An interlayer exciton

The carriers' planes are d = 0.5 apart, so v = 1/√(r² + 0.25). In excitonic units the relative motion in the continuum plane has H = −½∇² + V, with V = −v. Enclose E, the second level with angular momentum m = 1.

Bounds are rounded outwards (lower ones down, upper ones up), and coefficients so as to lower each tangent and raise the parabola. Gaps and percentages come from the printed numbers.

On radial functions, with measure r dr, H = −½(d²/dr² + (1/r)d/dr) + 0.5/r² + V. Near 0, v ≈ 2 − 4r², and far out v ≈ 1/r − 0.125/r³. Since V ≥ −1/r, the Coulomb level with one node, n = 5/2, gives E ≥ −1²/(2·2.5²) = −2/25. V is convex in 1/r, so it lies above its tangent at r = 6.4, −0.001 − 0.991/r. Hence E ≥ −0.001 − 0.991²/(2·2.5²) ≥ −0.0796. V is concave in r², so it lies below the parabola −0.0936 + 0.0001219r² that touches at r = 16. Its frequency is ω = √0.0002438, so E ≤ −0.0936 + 4ω ≤ −0.0311.

Some values, each from the unrounded v:
r | r·v | V | tangent | parabola
0.3 | 0.514 | −1.71 | −3.30 | −0.0936
1 | 0.894 | −0.894 | −0.992 | −0.0935
2 | 0.970 | −0.485 | −0.497 | −0.0931
5 | 0.995 | −0.199 | −0.199 | −0.0906
7 | 0.997 | −0.142 | −0.143 | −0.0876
10 | 0.999 | −0.0999 | −0.100 | −0.0814
20 | 1.00 | −0.0500 | −0.0506 | −0.0448
50 | 1.00 | −0.0200 | −0.0208 | 0.211

Temple's E ≥ ⟨H⟩ − variance/(ρ − ⟨H⟩) needs a floor ρ under all but two levels of m = 1. The tangent at r = 12, with n = 7/2, gives −0.00015 − 0.9975²/(2·3.5²) ≥ −0.04077. That is used as ρ.

Lehmann's and Ritz's bounds from r (1 + αr)exp(−αr), with a geometric sequence of α chosen afresh in each row. The moments (uncertified) are Ritz's, and the variance is that of the mixture with the highest Temple bound. Gaps are relative to the binding at the best upper bound.
functions | first α | ratio | ⟨r⟩ | ⟨v⟩ | variance | lower | upper | gap/binding | seconds, given the α
2 | 0.28 | 3 | 10.6 | 0.132 | 1.7e-4 | −0.0794 | −0.0743 | 0.068 | 0.01
3 | 0.33 | 2 | 9.96 | 0.139 | 1.2e-5 | −0.07556 | −0.07521 | 0.0046 | 0.02
4 | 0.4 | 1.5 | 9.33 | 0.147 | 8.7e-6 | −0.07549 | −0.07526 | 0.0031 | 0.02
6 | 0.4 | 1.3 | 9.55 | 0.145 | 1.7e-6 | −0.075398 | −0.075353 | 6.0e-4 | 0.02
9 | 0.4 | 1.3 | 9.56 | 0.145 | 1.6e-7 | −0.0753571 | −0.0753544 | 3.6e-5 | 0.03
13 | 0.3 | 1.3 | 9.56 | 0.145 | 1.4e-9 | −0.075355244 | −0.075355228 | 2.1e-7 | 0.04

So −0.075355244 ≤ E ≤ −0.075355228. Half of the variance comes from r < 0.90 with two functions, and from r < 25 with 13. Relative to the binding energy, the earlier lower bounds fall short of the best upper one by 6.2% (Coulomb) and 5.6% (tangent).

Some low levels:
m, level | tangent | parabola | lower | upper
0, 1 | −0.935 | −0.421 | −0.655479 | −0.655476
1, 1 | −0.2127 | −0.123 | −0.200438 | −0.200437
0, 2 | −0.2127 | −0.0553 | −0.145876 | −0.145875
2, 1 | −0.0796 | −0.0553 | −0.079011 | −0.079010
1, 2 | −0.0796 | −0.0311 | −0.075356 | −0.075355
0, 3 | −0.0796 | −0.01998 | −0.061692 | −0.061691
So 2p lies at least 0.0545 below 2s, with which 1/r makes it degenerate. The first two s levels' upper bounds give binding energies in the ratio 4.5, against 9 for 1/r.